A two-dimensional exciton near a dielectric interface in a magnetic field

At the distance d = 0.25 begins a medium with 3 times the permittivity, so v = 1/r − 0.5/√(r² + 0.25). In excitonic units the relative motion in the continuum plane has H = −½∇² + V, with V = −v + 0.005r² for equal masses and zero pseudomomentum in a field B = 0.2. Enclose E, the second level with angular momentum m = 0.

Bounds are rounded outwards (lower ones down, upper ones up), and coefficients so as to raise the parabola. Gaps and percentages come from the printed numbers.

Near 0, v ≈ 1/r − 1, and far out v ≈ 0.5/r + 0.0625/r³. Since V ≥ −1/r, the Coulomb level with one node, n = 3/2, gives E ≥ −1²/(2·1.5²) = −2/9. V is concave in r², so it lies below the parabola −0.1512 + 0.00703r² that touches at r = 5. Its frequency is ω = √0.01406, so E ≤ −0.1512 + 3ω ≤ 0.2046.

Some values, each from the unrounded v:
r | r·v | V | parabola
0.1 | 0.902 | −9.02 | −0.151
0.4 | 0.688 | −1.72 | −0.150
0.9 | 0.563 | −0.621 | −0.146
2 | 0.515 | −0.237 | −0.123
3 | 0.507 | −0.124 | −0.0879
4 | 0.504 | −0.0460 | −0.0387
5 | 0.502 | 0.0245 | 0.0246
9 | 0.501 | 0.349 | 0.418
20 | 0.500 | 1.97 | 2.66

Temple's E ≥ ⟨H⟩ − variance/(ρ − ⟨H⟩) needs a floor ρ under all but two levels of m = 0. Counting nodes in a staircase below V gives ρ = 0.264.

Lehmann's and Ritz's bounds from (1 + (α − 2)r)exp(−αr), with a geometric sequence of α chosen afresh in each row. The moments (uncertified) are Ritz's, and the variance is that of the mixture with the highest Temple bound. Gaps are relative to the last ⟨v⟩.
functions | first α | ratio | ⟨r⟩ | ⟨v⟩ | variance | lower | upper | gap/⟨v⟩ | seconds, given the α
2 | 0.63 | 3 | 3.65 | 0.296 | 0.0058 | 0.005 | 0.030 | 0.095 | 0.03
3 | 0.88 | 1.2 | 3.57 | 0.261 | 2.4e-4 | 0.02230 | 0.02331 | 0.0039 | 0.03
4 | 0.6 | 1.3 | 3.54 | 0.261 | 1.0e-4 | 0.02257 | 0.02295 | 0.0015 | 0.04
6 | 0.7 | 1.2 | 3.54 | 0.262 | 1.1e-4 | 0.02273 | 0.02288 | 5.7e-4 | 0.05
9 | 0.5 | 1.2 | 3.54 | 0.262 | 3.6e-6 | 0.022822 | 0.022836 | 5.3e-5 | 0.2
13 | 0.7 | 1.2 | 3.54 | 0.262 | 7.9e-8 | 0.02283480 | 0.02283510 | 1.1e-6 | 0.1
18 | 0.3 | 1.2 | 3.54 | 0.262 | 4.7e-9 | 0.022835028 | 0.022835048 | 7.6e-8 | 0.1

So 0.022835028 ≤ E ≤ 0.022835048. Half of the variance comes from r < 1.2 with two functions, and from r < 14 with 18. Relative to ⟨v⟩, the earlier lower bound falls short of the best upper one by 94% (Coulomb).

Varying B:
B | parabola | lower | upper
0.07 | 0.0471 | −0.05554 | −0.05553
0.14 | 0.1296 | −0.01769 | −0.01767
0.2 | 0.2046 | 0.02283 | 0.02284
0.28 | 0.3077 | 0.08416 | 0.08420
0.56 | 0.6819 | 0.33740 | 0.33741